Raising a lower bound a few Pauli strings at a time: 12 electrons in 10 orbitals of methyl vinyl ether with its C1–O bond stretched to 2.45 Å

Methyl vinyl ether (C₃H₆O, SMILES COC=C, with its heavy atoms numbered from the left), with its C1–O bond stretched from 1.41 to 2.45 Å. Bond lengths in Å: O–C3 1.36; C1–H5 1.09; C1–H7 1.10. We keep 12 electrons in 10 delocalized RHF/6-31G orbitals, named by their main parts, and freeze the other 20. Filled in the mean field: 1 = σ(O–C3) + sp(O), 2 = σ(C1–H5) + σ(C1–H7), 3 = σ(C1–H5) − σ(C1–H7), 4 = σ(O–C3) − sp(O), 5 = p(O), 6 = σ(C1–O). Empty: 7 = σ*(C1–O), 8 = σ*(C1–H7) + σ*(C1–H5), 9 = σ*(C1–H7) − σ*(C1–H5), 10 = σ*(O–C3).

We keep only the states in which each of the orbital pairs (2, 8), (3, 9), (4, 10) and (6, 7) holds one up and one down electron. Orbitals 1 and 5 stay full. Each electron is then a qubit, which is 0 in the first orbital of its pair and 1 in the second. Qubits 1, 2, 3 and 4 are the pairs' up electrons, and 5, 6, 7 and 8 their down electrons. Leaving out states can only raise the energy, so a lower bound for these qubits is not one for the whole active space. In Pauli strings, with rounded coefficients in millihartree and without its constant or any very small terms, H is defined as the average of this sum and its image under the exchange of qubits 1 ↔ 5, 2 ↔ 6, 3 ↔ 7 and 4 ↔ 8:
32 X1 − 943 Z1 − 73 X2 − 772 Z2 − 169 X3 − 910 Z3 + 183 X4 − 265 Z4 + 13 X1Z2 + 51 Y1Y2 + 11 Z1X2 − 53 Z1Z2 + 6 X1X3 + 4 X1Z3 + 2 Y1Y3 + 3 Z1X3 + 51 X1X4 − 37 X1Z4 − 3 Z1Z4 + 106 X1X5 + 38 X1Z5 + 16 Z1Z5 − 143 X1X6 − 17 Z1X6 − 2 Z1Z6 + 4 X1Z7 + 4 Z1X7 + 4 Z1Z7 + 68 X1X8 − 54 X1Z8 + 14 Z1X8 − 10 Z1Z8 − 2 X2X3 − 3 X2Z3 − 6 Z2Z3 − 56 X2X4 + 39 X2Z4 − 6 Z2X4 + 4 Z2Z4 + 115 X2X6 − 5 X2Z6 + 13 Z2Z6 − 2 X2X7 − 3 X2Z7 − 66 X2X8 + 50 X2Z8 − 9 Z2X8 + 6 Z2Z8 − 73 X3X4 + 29 X3Z4 − 11 Z3X4 + 116 X3X7 + 102 X3Z7 + 49 Z3Z7 − 78 X3X8 + 31 X3Z8 − 11 Z3X8 + 6 Z3Z8 + 155 X4X8 − 161 X4Z8 + 49 Z4Z8

E₀ is the lowest eigenvalue of this H. Its energy is linear in the moments, the expectation values of Pauli strings. As H is real, we can take the state to be real, so that strings with an odd number of Y's have moment zero. We also average the state over the exchange, so that a string and its image have the same moment. Minimizing ⟨H⟩ over all values of the moments that meet a chosen set of necessary conditions is a semidefinite program, and gives a lower bound (the moment or sum-of-squares hierarchy, or bootstrap).

The conditions that we impose are:
- Box bounds: every moment is within ±1.
- The square O†O has ⟨O†O⟩ ≥ 0 for every real combination O of the operators in a chosen basis, so that their moment matrix ⟨A†B⟩ is positive semidefinite. The basis can hold 1 and any string on one or two qubits, times i if it has an odd number of Y's. Products follow from X² = Y² = Z² = 1, XY = iZ, YZ = iX and ZX = iY. A moment enters the program when it first appears in H or in a condition, so a larger basis can bring new unknowns. So we test a candidate on the known part of its matrix, leaving out the operators whose products with it are new moments.

This H is small enough to diagonalize, so we do that first. To make a trial state, we take the main kets of the exact lowest state, and optimize and round their amplitudes. This trial state, which we don't normalize, gives an upper bound. Its kets give the qubits in order, with Z = 1 on 0 and Z = −1 on 1.
ψ = 100|00000000⟩ − 34|00010001⟩ + 15|00010000⟩ + 15|00000001⟩ − 7|01000100⟩ − 6|00100010⟩ − 5|10001000⟩ + 4|01001000⟩ + 4|10000100⟩ − 3|00011000⟩ + 3|00010100⟩ − 3|10000001⟩ + 3|01000001⟩ + 2|00110000⟩ + 2|00010010⟩ + 2|00100001⟩ − 2|01010001⟩ + 2|10011001⟩ − 2|00010101⟩ + 2|01010101⟩ + 2|00000011⟩ + 2|00110011⟩ + |01010000⟩ − |10011000⟩ − |01010100⟩ + |10010001⟩ − |10001001⟩ + |00011001⟩ − |01011001⟩ + |00000101⟩ − |01000101⟩ − |10010101⟩
Its energy is U ≈ −2904.098, and its correlation energy, counted from its first ket, is 87. By the gap we mean U minus the lower bound, and by a gain or loss a rise or fall of the lower bound. We also use E₀ to judge our progress and decide when to stop.

We start with these operators in the basis:
Basis: 1
The bound is then −5317.

At each step we look for single operators or small groups that would rule out the current minimizer, and shortlist them, mainly by cheap estimates that use ψ. We try each candidate by solving again, and keep the one that raises the bound most per operator. Those that we show or work through are picked afterwards: the winner, and a sample that favours large gains and violations. Choices are made before rounding, and ties or very near ties are broken arbitrarily. Gains, losses and computed bounds follow from the rounded gaps, so a very small gain or loss shows as zero. Moments, matrix entries, weights and other diagnostics are each rounded from unrounded values, so they can disagree in the last digits, or show as zero when small. Numbers are computed in floating point unless they are called proved. Proved bounds are rounded outwards, and the windows between them come from the printed numbers, as do percentages. By the minimizer we mean the optimal moments, taken near their analytic centre if they aren't unique.

In tables, O combines the new operators, and perhaps some already in the basis, so that its square has a negative average at the minimizer.

Steps 1 to 3, showing only what we keep:
step | gap | add | O | ⟨O†O⟩ | in ψ | gain
1 | 2413 | X2, X4, Z8 | X2 − X4 + Z8 − 1 | −8.0 | 2.1 | 435
2 | 1978 | X1, Z4, X5 | X1 − Z4 + X5 − Z8 | −8.0 | 5.6 | 381
3 | 1597 | iY5 | X5 − 0.7 X2 + 0.7 iY5 | −0.81 | 0.49 | 195

The dual solution is a certificate: it writes ⟨H⟩ as the bound plus nonnegative terms, such as weighted squares. A term's slack is its value in ψ, so the slacks add up to the gap and show where the bound, or ψ, falls short. In a tight certificate, an operator's square can therefore have a large weight only if the operator nearly annihilates ψ. A certificate's split into squares isn't unique, so squares that we quote in different places can come from different splits.

Step 4. The gap is 1402. We try 29 candidates, and show 9.
Terms with most slack, taking at most one from each block: 169(1 − ⟨X3⟩) has 167; the square of Z8 − 0.96 X4 + 0.38 X2 − 1.21 + … with weight 80 has 125; 116(1 + ⟨X3X7⟩) has 103.
(a) The minimizer has ⟨X3Z8⟩ = −1 (0.00 in ψ; coefficient 31 in ⟨H⟩, counting every term with this moment), ⟨X3⟩ = 1 (0.01 in ψ; coefficient −169 in ⟨H⟩) and ⟨Z4⟩ = 0.74. For O = X7 + 0.9 Z4 − 0.9,
⟨O†O⟩ = 2.62 + 1.8⟨X3Z8⟩ − 1.8⟨X3⟩ − 1.62⟨Z4⟩ = 2.62 − 1.80 − 1.80 − 1.20 = −2.18, against 1.4 in ψ.
Adding X7 would bring in the new moment ⟨X1X7⟩, and constrain ⟨X3⟩, ⟨X3X8⟩, ⟨X3Z8⟩, ⟨X3Z4⟩ and 2 more, whose box-bound terms have slack 167 + 76 + 31 + 29 + 8 = 311. It gains 162.
(b) The minimizer has ⟨Z3Z8⟩ = −1 (0.75 in ψ), ⟨X3Z7⟩ = −1 (0.01 in ψ; coefficient 102 in ⟨H⟩), ⟨X3Z4⟩ = −1 (0.00 in ψ; coefficient 29 in ⟨H⟩) and ⟨Z3⟩ = 1. For O = Z3 + X7 + 0.9 Z8 − 0.9,
⟨O†O⟩ = 3.62 + 2⟨X3Z7⟩ + 1.8⟨Z3Z8⟩ − 1.8⟨Z3⟩ + 1.8⟨X3Z4⟩ − 1.8⟨X3⟩ − 1.62⟨Z4⟩ = 3.62 (diagonal) − 10.40 (cross terms) = −6.78, against 2.0 in ψ.
Adding Z3 and X7 would bring in the new moments ⟨X1X7⟩ and ⟨Z3Z4⟩, and constrain ⟨X3⟩, ⟨X3Z7⟩, ⟨X3X8⟩, ⟨X3Z8⟩ and 9 more, whose box-bound terms have slack 167 + 103 + 76 + 31 + 75 = 452. They gain 367, and separately they gain 34 and 162.
Gains from other candidates: X3 → 159; X3 and X7 → 364; Z6 → 46; Z1X5 → 67; X4X7 → 58; X4X8 → 66; X7Z8 → 46.
We keep Z3 and X7. To see why Z3 and the constant go together, note that Z3|00000000⟩ = |00000000⟩. So this ket of ψ is annihilated by Z3 − 1. Its square averages to 0.016 in ψ, against 1.0 for Z3 alone. The new certificate has Z3 in the square of Z3 + 0.12 X7 − 1.05 + …, with weight 434, and its cross terms with Z3 supply all of the coefficient 102 of ⟨X3Z7⟩ in ⟨H⟩.

Step 5. The gap is 1035. We try 29 candidates, and show 8.
Terms with most slack: the square of X4 − 0.82 Z8 − 0.47 X7 + 1.26 + … with weight 90 has 149; 116(1 + ⟨X3X7⟩) has 103.
The off-diagonal moments that lower the minimizer's energy most, relative to ψ, are ⟨X3X7⟩ = −1 (−0.11 in ψ; coefficient 116 in ⟨H⟩), ⟨X2X6⟩ = −1 (−0.13 in ψ; coefficient 115 in ⟨H⟩), ⟨X3X8⟩ = 0.99 (0.02 in ψ; coefficient −78 in ⟨H⟩) and ⟨X3⟩ = 0.45 (0.01 in ψ; coefficient −169 in ⟨H⟩).
The minimizer has ⟨X3X4⟩ = 1 (0.02 in ψ; coefficient −73 in ⟨H⟩), ⟨X3X8⟩ = 0.99 (0.02 in ψ; coefficient −78 in ⟨H⟩) and ⟨X3X7⟩ = −1 (−0.11 in ψ; coefficient 116 in ⟨H⟩). For O = X3 − X4 + X7,
⟨O†O⟩ = 3 − 2⟨X3X4⟩ + 2⟨X3X7⟩ − 2⟨X3X8⟩ = 3.00 − 2.00 − 2.00 − 1.98 = −2.98, against 2.7 in ψ.
Adding X3 would constrain ⟨X3X7⟩, ⟨X3X4⟩ and ⟨X2X3⟩, whose box-bound terms have slack 103 + 71 + 2 = 176. It gains 147.
Other candidates:
add | O | ⟨O†O⟩ | in ψ | gain
Z2 | Z2 − Z3 + Z4 | −2.8 | 1.0 | 38
Z5 | X2 − X4 − Z5 | −3.0 | 3.3 | 79
iY6, Z5X6 | iY6 + 0.9 iY5 + 0.9 Z5X6 | −2.3 | 0.83 | 78
X8 | X4 − X7 + X8 | −3.0 | 1.8 | 233
iY1Z2 | iY1Z2 + 0.9 X1 + 0.9 X2 | −2.3 | 0.83 | 64
X3X7 | Z3 − X3X7 − 1.4 | −1.6 | 0.87 | 114
Z3Z7 | Z3 − Z3Z7 − 1 | −3.0 | 1.0 | 105
We keep X8.

Step 6. The gap is 802. We try 29 candidates, and show 7.
The minimizer has ⟨Z3Z7⟩ = −1 (1.00 in ψ) and ⟨Z3⟩ = 1.00. For O = Z3 + Z7 − 1,
⟨O†O⟩ = 3 + 2⟨Z3Z7⟩ − 4⟨Z3⟩ = 3.00 − 2.00 − 4.00 = −3.00, against 1.0 in ψ.
Adding Z7 would constrain ⟨Z3Z7⟩ and ⟨X2Z7⟩, whose box-bound terms have slack 98 + 3 = 101. It gains 132.
Other candidates:
add | O | ⟨O†O⟩ | in ψ | gain
X3 | X3 + X7 − 1 | −3.0 | 2.7 | 70
Z5 | Z3 + Z5 − 1 | −3.0 | 1.0 | 77
Z6 | X2 − Z4 − Z6 | −2.9 | 4.5 | 40
iY3X7 | Z3 + 0.7 iY3X7 − 0.7 | −0.82 | 0.44 | 107
Z3Z7 | Z3 − Z3Z7 − 1 | −3.0 | 1.0 | 119
iZ5Y6 | X5 + 0.7 iY5 + 0.7 iZ5Y6 | −0.79 | 0.58 | 49
We keep Z7. Note that Z7|00000000⟩ = |00000000⟩. So this ket of ψ is annihilated by Z7 − 1. Its square averages to 0.016 in ψ, against 1.0 for Z7 alone. The new certificate has Z7 in the square of Z7 + 0.14 Z3 + 0.14 X7 − 1.13 + …, with weight 175.

Step 7. The gap is 670. We try 29 candidates, and show 11.
(a) The minimizer has ⟨X3X7⟩ = −1 (−0.11 in ψ; coefficient 116 in ⟨H⟩) and ⟨Z3⟩ = 0.99. For O = Z3 + 0.7 iY3X7 − 0.7,
⟨O†O⟩ = 1.98 + 1.4⟨X3X7⟩ − 1.4⟨Z3⟩ = 1.98 − 1.40 − 1.39 = −0.81, against 0.44 in ψ.
Adding iY3X7 would bring in the new moments ⟨Y3Y7⟩ and ⟨Y1X3Y7⟩, and constrain ⟨X3X7⟩, whose box-bound term has slack 103. It gains 106.
(b) For O = Z3 − X3X7 − 1.4,
⟨O†O⟩ = 3.96 − 2.8⟨Z3⟩ + 2.8⟨X3X7⟩ = 3.96 − 2.77 − 2.80 = −1.61, against 0.87 in ψ.
Adding X3X7 would bring in 4 new moments, and constrain ⟨X3X7⟩, whose box-bound term has slack 103. It gains 110.
Gains from other candidates: iY1 and iY2 → 100; Z2 → 51; Z6 → 45; iZ1Y5 → 31; Z2Z4 → 13; iZ3Y4 → 66; iZ3Y5 → 7; iX3Y7 → 105; Z6Z8 → 7.
We keep X3X7. The new certificate has X3X7 in the square of Z3 + 0.77 Z7 − 0.23 X3X7 − 1.8 + …, with weight 143, and its cross terms with X3X7 supply all of the coefficient 116 of ⟨X3X7⟩ in ⟨H⟩.

Step 8. The gap is 560. We try 29 candidates, and show 10.
Terms with most slack: the square of X8 + 0.93 X4 − 0.69 Z8 + 1.22 + … with weight 72 has 111; 115(1 + ⟨X2X6⟩) has 100; 51(1 + ⟨Y1Y2⟩) has 50.
(a) The minimizer has ⟨Z2Z8⟩ = −1 (0.75 in ψ), ⟨Z2⟩ = 1 and ⟨Z4⟩ = 0.95. For O = Z4 + Z6 − 1,
⟨O†O⟩ = 3 + 2⟨Z2Z8⟩ − 2⟨Z4⟩ − 2⟨Z2⟩ = 3.00 − 2.00 − 1.90 − 2.00 = −2.90, against 1.0 in ψ.
Adding Z6 would bring in 4 new moments, and constrain ⟨X1Z2⟩, ⟨Z2⟩, ⟨Z2Z8⟩, ⟨Z2X8⟩ and 3 more, whose box-bound terms have slack 13 + 11 + 10 + 8 + 17 = 59. It gains 46.
(b) The minimizer has ⟨X2X8⟩ = 0.69 (0.04 in ψ; coefficient −66 in ⟨H⟩), ⟨X2X4⟩ = 0.11 and ⟨X4X8⟩ = −0.61. For O = X8 + 0.7 iY8 − 0.5 X2 + 0.5 X4,
⟨O†O⟩ = 1.99 − 1.4⟨Z4⟩ − ⟨X2X8⟩ + ⟨X4X8⟩ − 0.5⟨X2X4⟩ = 1.99 − 1.33 − 0.69 − 0.61 − 0.06 = −0.70, against 0.35 in ψ.
Adding iY8 would bring in the new moment ⟨Y1Y4⟩. It gains 86.
Gains from other candidates: Z2 → 51; iY4 → 81; Z5 → 75; X1Z2 and Z1X2 → 80; iZ1Y2 → 44; Z1X5 → 68; Z1X7 → 8; iZ3Y4 → 65.
We keep iY8. Note that iY8|00000000⟩ = −X8|00000000⟩. So this ket of ψ is annihilated by iY8 + X8. Its square averages to 0.48 in ψ, against 1.0 for iY8 alone. The new certificate has iY8 in the square of X8 + 0.9 X4 + 0.67 iY8 + 0.65 + …, with weight 84.

Step 9. The gap is 474. We try 29 candidates, and show 9.
(a) The minimizer has ⟨Z2Z8⟩ = −1 (0.75 in ψ), ⟨Z2Z4⟩ = −1 (0.75 in ψ), ⟨Z4Z8⟩ = −0.24 (0.91 in ψ), ⟨Z2⟩ = 1 and ⟨Z4⟩ = 0.61. For O = Z6 + 0.7 Z4 + 0.7 Z8 − 0.8,
⟨O†O⟩ = 2.62 + 1.4⟨Z2Z8⟩ + 1.4⟨Z2Z4⟩ − 1.6⟨Z2⟩ + 0.98⟨Z4Z8⟩ − 2.24⟨Z4⟩ = 2.62 − 1.40 − 1.40 − 1.60 − 0.24 − 1.37 = −3.39, against 2.3 in ψ.
Adding Z6 would bring in 4 new moments, and constrain ⟨X1Z2⟩, ⟨Z2⟩, ⟨Z2Z8⟩, ⟨Z2X8⟩ and 3 more, whose box-bound terms have slack 13 + 11 + 10 + 8 + 17 = 59. It gains 44.
(b) The minimizer has ⟨Z1Z5⟩ = −1 (0.99 in ψ) and ⟨Z1⟩ = 0.98. For O = X5 + iY5 − Z1X5,
⟨O†O⟩ = 3 − 4⟨Z1⟩ + 2⟨Z1Z5⟩ = 3.00 − 3.92 − 2.00 = −2.92, against 1.0 in ψ.
Adding Z1X5 would bring in 9 new moments, and constrain ⟨X1Z5⟩ and ⟨Z1Z5⟩, whose box-bound terms have slack 37 + 32 = 69. It gains 67.
Gains from other candidates: Z1 → 82; Z2 → 52; iY4 → 3; Z5 → 74; Z1X2 → 16; X1X5 → 37; Z1Z7 → 8.
We keep Z1. Note that Z1|00000000⟩ = |00000000⟩. So this ket of ψ is annihilated by Z1 − 1. Its square averages to 0.020 in ψ, against 1.0 for Z1 alone. The new certificate has Z1 in the square of Z1 + 0.33 X5 + 0.32 iY5 − 0.94 + …, with weight 57, and its cross terms with Z1 supply all of the coefficient 38 of ⟨X1Z5⟩ in ⟨H⟩.

Step 10. The gap is 392. We try 30 candidates, and show 6.
Off the diagonal, the energy is lowered most by ⟨X2X6⟩ = −1 (−0.13 in ψ; coefficient 115 in ⟨H⟩), ⟨Y1Y2⟩ = −1 (−0.01 in ψ; coefficient 51 in ⟨H⟩) and ⟨X3X8⟩ = 0.64 (0.02 in ψ; coefficient −78 in ⟨H⟩).
add | O | ⟨O†O⟩ | in ψ | gain
Z2 | Z2 − 0.9 Z1 + 0.7 Z4 + 0.7 Z8 | −3.6 | 2.1 | 45
Z2, Z5, Z6 | Z1 − Z2 + Z5 − Z6 | −8.0 | 0.13 | 129
Z6 | Z6 − 0.9 Z1 + 0.7 Z4 + 0.7 Z8 | −3.6 | 2.1 | 48
iY1Z2 | iY1Z2 + 0.7 X1 + 0.7 X2 + 0.6 Z1 | −2.1 | 1.0 | 55
iZ3Y7 | X7 + 0.8 iZ3Y7 − 0.6 X2 | −0.60 | 0.40 | 38
Z5Z6 | Z5Z6 + 0.7 iY5 − 0.7 | −0.82 | 0.60 | 12
We keep iY1Z2. Note that iY1Z2|00000000⟩ = −X1|00000000⟩. So this ket of ψ is annihilated by iY1Z2 + X1. Its square averages to 0.049 in ψ, against 1.0 for iY1Z2 alone. The new certificate has iY1Z2 in the square of iY1Z2 + 0.92 Z7 + 0.62 X1 + 0.6 X2 − 1.91 + …, with weight 42, and its cross terms with iY1Z2 supply all of the coefficient 51 of ⟨Y1Y2⟩ in ⟨H⟩.

Step 11. The gap is 337. We try 30 candidates, and show 9.
Terms with most slack: 115(1 + ⟨X2X6⟩) has 100; the square of X8 + 0.92 X4 + 0.65 iY8 + 1.37 + … with weight 70 has 56; 16(1 + ⟨Z1Z5⟩) has 32.
add | O | ⟨O†O⟩ | in ψ | gain
iY2 | X2 + 0.7 iY2 − 0.5 X7 + 0.5 iY1Z2 | −0.72 | 0.60 | 49
Z2 | Z2 + 0.7 Z4 + 0.7 Z8 − 0.9 | −3.6 | 2.1 | 34
Z2, Z6 | Z2 + Z6 + 0.9 Z4 − 0.9 | −6.7 | 3.5 | 65
X6 | X6 + 0.9 X2 − 0.9 X7 | −2.0 | 2.4 | 43
Z6 | Z6 + 0.7 Z4 + 0.7 Z8 − 0.9 | −3.6 | 2.1 | 36
X1Z2, X1Z6 | X1 − X1Z2 − X1Z6 | −3.0 | 1.0 | 38
Z1Z3, Z3Z5 | Z3 − Z1Z3 − Z3Z5 | −3.0 | 1.0 | 32
Z1Z5 | Z1 − Z1Z5 − 1 | −3.0 | 1.0 | 32
iZ2Y8 | iZ2Y8 − 0.9 X8 − 0.9 iY8 | −2.1 | 1.0 | 19
We keep iY2.

Step 12. The gap is 287.9. We try 29 candidates, and show 6.
Off the diagonal, the energy is lowered most by ⟨X2X6⟩ = −1 (−0.13 in ψ; coefficient 115 in ⟨H⟩), ⟨X3X8⟩ = 0.82 (0.02 in ψ; coefficient −78 in ⟨H⟩), ⟨X4⟩ = 0.02 (0.17 in ψ; coefficient 183 in ⟨H⟩) and ⟨Z1X6⟩ = 1 (0.02 in ψ; coefficient −17 in ⟨H⟩).
add | O | ⟨O†O⟩ | in ψ | gain
Z2 | Z2 + 0.7 Z4 + 0.7 Z8 − 0.9 | −3.4 | 2.1 | 31.8
Z5 | Z1 + Z5 − 1 | −3.0 | 1.0 | 51.8
X6 | X6 − 0.6 Z1 + 0.6 X2 − 0.6 X7 | −1.5 | 1.9 | 124.6
Z6 | Z6 + 0.7 Z4 + 0.7 Z8 − 0.9 | −3.4 | 2.1 | 36.4
iY1Z8 | iY1Z2 + 0.9 X1 + 0.9 iY1Z8 | −2.2 | 1.0 | 10.2
iY2Z8 | X2 + 0.9 iY2 − 0.9 iY2Z8 | −2.1 | 1.0 | 10.4
We keep X6.

Step 13. The gap is 163.3. We try 29 candidates, and show 7.
Off the diagonal, the energy is lowered most by ⟨X3X8⟩ = 0.82 (0.02 in ψ; coefficient −78 in ⟨H⟩), ⟨X4⟩ = 0.02 (0.17 in ψ; coefficient 183 in ⟨H⟩) and ⟨X3⟩ = 0.07 (0.01 in ψ; coefficient −169 in ⟨H⟩).
add | O | ⟨O†O⟩ | in ψ | gain
Z2 | Z2 + 0.7 Z4 + 0.7 Z8 − 0.9 | −3.3 | 2.1 | 36.6
Z2, Z5, Z6 | Z1 − Z2 + Z5 − Z6 | −7.9 | 0.13 | 98.6
Z5 | Z1 + Z5 − 1 | −2.9 | 1.0 | 36.6
Z6 | Z6 + 0.7 Z4 + 0.7 Z8 − 0.9 | −3.3 | 2.1 | 36.8
Z1X5 | X5 + iY5 − Z1X5 | −2.9 | 1.0 | 31.8
Z2X6 | Z2X6 − 0.7 X6 − 0.7 | −0.78 | 0.59 | 4.6
Z6Z8 | Z6Z8 − 0.9 Z8 + 0.9 | −2.1 | 1.0 | 11.7
We keep Z6. The new certificate has Z6 in the square of iY5 + 0.98 X5 − 0.35 Z6 + 0.14 X4 + …, with weight 93, and its cross terms with Z6 supply all of the coefficient −9 of ⟨Z2X8⟩ in ⟨H⟩.

Step 14. The gap is 126.5. We try 29 candidates, and show 9.
Terms with most slack: the square of Z3 − 0.93 X8 − 0.92 X4 − 1.61 + … with weight 76 has 45; 16(1 + ⟨Z1Z5⟩) has 32.
add | O | ⟨O†O⟩ | in ψ | gain
Z2 | Z2 + Z6 − 1 | −2.9 | 1.0 | 25.8
Z5 | Z1 + Z5 − 1 | −2.9 | 1.0 | 36.1
Z1Z3, Z3Z5 | Z3 − Z1Z3 − Z3Z5 | −2.9 | 1.0 | 31.2
Z1X5 | X5 + iY5 − Z1X5 | −2.9 | 1.0 | 31.8
iZ1Y5 | X5 + iY5 − iZ1Y5 | −2.9 | 1.0 | 31.8
iY1Z6 | X1 + iY1Z2 + iY1Z6 | −2.9 | 1.1 | 25.4
Z1Z7, Z5Z7 | Z7 − Z1Z7 − Z5Z7 | −2.9 | 1.0 | 31.3
iY2Z6 | X2 + iY2 − iY2Z6 | −2.9 | 1.0 | 25.5
iZ5Y7 | iZ5Y7 + 0.6 X5 + 0.6 X7 + 0.6 Z7 | −1.5 | 0.90 | 24.5
We keep Z5.

Step 15. The gap is 90.4. We try 29 candidates, and show 11.
(a) The minimizer has ⟨Z2Z6⟩ = −1 (0.99 in ψ) and ⟨Z2⟩ = 0.98. For O = X2 + iY2 − X2Z6,
⟨O†O⟩ = 3 − 4⟨Z2⟩ + 2⟨Z2Z6⟩ = 3.00 − 3.92 − 2.00 = −2.92, against 1.0 in ψ.
Adding X2Z6 would bring in 13 new moments. It gains 25.8.
(b) The minimizer has ⟨Y1Y3⟩ = −1 (0.00 in ψ; coefficient 2 in ⟨H⟩) and ⟨Z3⟩ = 0.99. For O = iY7 + 0.7 iY5 + 0.7 X7,
⟨O†O⟩ = 1.98 + 1.4⟨Y1Y3⟩ − 1.4⟨Z3⟩ = 1.98 − 1.40 − 1.39 = −0.81, against 0.59 in ψ.
Adding iY7 would bring in the new moments ⟨Y2Y7⟩, ⟨Y3Y4⟩ and ⟨Y1Z2Y7⟩. It gains 28.9.
Gains from other candidates: Z2 → 25.7; iY1Z6 → 25.2; iZ2Y5 and iY5Z6 → 25.7; Z2Z6, Z2Z7 and Z6Z7 → 25.8; iZ2Y7 → 17.7; iZ3Y7 → 27.8; iX4Y7 → 11.9; Z4X8 → 10.6; iZ5Y7 → 22.3.
We keep iY7.

Step 16. The gap is 61.5. We try 29 candidates, and show 9.
(a) The minimizer has ⟨Z2Z6⟩ = −1 (0.99 in ψ) and ⟨Z2⟩ = 0.98. For O = Z2 + Z6 − 1,
⟨O†O⟩ = 3 + 2⟨Z2Z6⟩ − 4⟨Z2⟩ = 3.00 − 2.00 − 3.92 = −2.92, against 1.0 in ψ.
Adding Z2 would bring in the new moment ⟨Z2X7⟩, and constrain ⟨Z2Z6⟩, whose box-bound term has slack 26. It gains 25.7.
(b) For O = X2 + iY2 − X2Z6,
⟨O†O⟩ = 3 − 4⟨Z2⟩ + 2⟨Z2Z6⟩ = 3.00 − 3.92 − 2.00 = −2.92, against 1.0 in ψ.
Adding X2Z6 would bring in 13 new moments, and constrain ⟨Z2Z6⟩, whose box-bound term has slack 26. It gains 25.9.
Gains from other candidates: iY1Z6 → 25.3; Z2X5 and X5Z6 → 25.5; iZ2Y6 → 3.5; Z2Z6 → 25.6; X4X8 → 21.0; Z4Z8 → 5.5; Z5Z8 → 0.3.
We keep X2Z6.

If a square averages to −v at the minimizer, forcing it up to zero should raise the bound by about kv²/2, where k is its stiffness. A new operator often gains more than that, since it allows other squares too. One extra solve gives the stiffness of every square: 1/k = gᵀ(∇²Φ)⁻¹g, where g is the gradient of that average with respect to the independent moments, and Φ = −μ Σ log det is the interior-point solver's barrier, summed over the blocks and scalar inequalities, at the central path's point with μ = gap/200. These estimates can be a poor guide, so we leave them out at steps where box bounds account for much of the gap, and out of a step's table, or its set of worked examples, if that has an estimate far above the gap.

Step 17. The gap is 35.6. We try 30 candidates, and show 8.
(a) The minimizer has ⟨Z4Z8⟩ = −0.08 (0.91 in ψ), ⟨X4X8⟩ = −0.73 (−0.54 in ψ; coefficient 155 in ⟨H⟩) and ⟨Z4⟩ = 0.68. For O = Z4 + Z8 − X4X8 − 1.7,
⟨O†O⟩ = 5.89 + 2⟨Z4Z8⟩ − 6.8⟨Z4⟩ + 3.4⟨X4X8⟩ = 5.89 − 0.16 − 4.62 − 2.48 = −1.37, against 0.73 in ψ.
Adding X4X8 would bring in 8 new moments, and give the enlarged matrix the lowest eigenvalue −0.23, whose eigenvector's square has stiffness 780, which suggests a gain of 21. It gains 20.9.
(b) The minimizer has ⟨X3X8⟩ = 0.094 (0.02 in ψ; coefficient −78 in ⟨H⟩) and ⟨Z3Z7⟩ = 0.9992. For O = X7 + iZ3Y7 − 0.1 X4,
⟨O†O⟩ = 2.01 − 2⟨Z3Z7⟩ − 0.2⟨X3X8⟩ = 2.0100 − 1.9984 − 0.0188 = −0.0072, against 0.011 in ψ.
Adding iZ3Y7 would bring in 4 new moments, and give eigenvalue −0.016 and stiffness 18000, so we expect 2.3. It gains 2.6.
Gains from other candidates: Z1X5 → 0.4; iZ1Y5 → 0.5; iZ2Y3, iY3X4 and iY3Z6 → 0.3; Z4X8 → 20.2; Z4Z8 → 5.4; X5Z8 and iY5Z8 → 0.3.
We keep X4X8. The new certificate has X4X8 in the square of iY8 + 0.92 X4X8 − 0.79 Z8 + 1.41 + …, with weight 42, and its cross terms with X4X8 supply 107 of the coefficient 155 of ⟨X4X8⟩ in ⟨H⟩.

Step 18. The gap is 14.72. We try 29 candidates, and show 6.
Terms with most slack: the square of X7 + 0.93 iY7 + 0.61 Z7 − 1.15 + … with weight 143 has 6.9.
Off the diagonal, the energy is lowered most by ⟨X3X7⟩ = −0.19 (−0.11 in ψ; coefficient 116 in ⟨H⟩), ⟨X3X8⟩ = 0.10 (0.02 in ψ; coefficient −78 in ⟨H⟩), ⟨X3⟩ = 0.037 (0.010 in ψ; coefficient −169 in ⟨H⟩) and ⟨X3X4⟩ = 0.048 (0.021 in ψ; coefficient −73 in ⟨H⟩).
add | lowest eigenvector of the enlarged matrix | eigenvalue −v | eigenvector's square in ψ | k | kv²/2 | gain
X3 | 0.6 X7 + 0.5 iY7 − 0.4 X8 + 0.2 X3 + … | −0.032 | 0.020 | 8000 | 4.1 | 8.52
Z1Z5 | 0.5 Z1Z5 − 0.5 Z1 − 0.5 Z5 + 0.5 + … | −0.020 | 0.010 | 3100 | 0.62 | 0.21
Z2Z6, Z2X8, Z6X8 | 0.5 Z6X8 − 0.5 Z2X8 − 0.5 Z2Z6 + 0.5 + … | −0.20 | 0.013 | 40 | 0.80 | 0.46
X4Z6 | 0.5 X4Z6 − 0.4 X4 + 0.4 Z6 − 0.4 + … | −0.15 | 0.018 | 45 | 0.51 | 0.51
iX4Y8 | 0.5 Z6 + 0.5 iX4Y8 + 0.4 Z8 + 0.3 X4X8 + … | −0.068 | 0.024 | 38 | 0.09 | 0.33
Z6X8 | 0.6 Z6X8 − 0.5 Z6 + 0.3 X4 − 0.3 X8 + … | −0.12 | 0.029 | 100 | 0.72 | 0.42
We keep X3. The new certificate has X3 in the square of X7 + 0.98 iY7 + 0.13 X3 − 0.37 + …, with weight 340, and its cross terms with X3 supply 91 of the coefficient 116 of ⟨X3X7⟩ in ⟨H⟩.

With 23 operators added, the bound is −2910.30 and the gap is 6.20. We stop here to keep the program small.

To see which of the first 17 choices still matter, we take each out of the final basis in turn:
operators | gain when added | loss if removed now
X2, X4, Z8 | 435 | 485
X1, Z4, X5 | 381 | 607
iY5 | 195 | 38.6
Z3, X7 | 367 | 143.8
X8 | 233 | 95.6
Z7 | 132 | 97.8
X3X7 | 110 | 1.78
iY8 | 86 | 66.0
Z1 | 82 | 34.1
iY1Z2 | 55 | 51.1
iY2 | 49 | 63.6
X6 | 124.6 | 107.9
Z6 | 36.8 | 29.9
Z5 | 36.1 | 33.6
iY7 | 28.9 | 29.1
X2Z6 | 25.9 | 25.8
X4X8 | 20.9 | 23.36

The sum-of-squares certificate for the conditions that we chose, rounded to rational numbers and verified in exact arithmetic, proves E₀ ≥ −2910.30. These are some of its main squares:
weight | operator | slack
450 | X5 + 0.98 iY5 − 0.16 X2 + 0.12 X1 + … | 1.2
380 | X2 + 0.97 iY2 + 0.15 X6 − 0.09 + … | 0.7
350 | X7 + 0.99 iY7 + 0.13 X3 − 0.26 + … | 0.7
45 | iY8 + 0.96 X4X8 − 0.76 Z8 + 1.43 + … | 1.0
25 | Z3 + 0.83 Z7 − 0.22 X3X7 − 1.52 + … | 0.3
20 | Z6 − 0.65 Z5 − 0.17 X4 − 0.14 Z7 + … | 1.2

With the trial state, we have proved −2910.30 ≤ E₀ ≤ −2904.09, a window of 6.21, or 7.1% of ψ's correlation energy. Our earlier diagonalization gave E₀ ≈ −2906.26, so the lower bound is off by 4.04 and the upper by 2.17.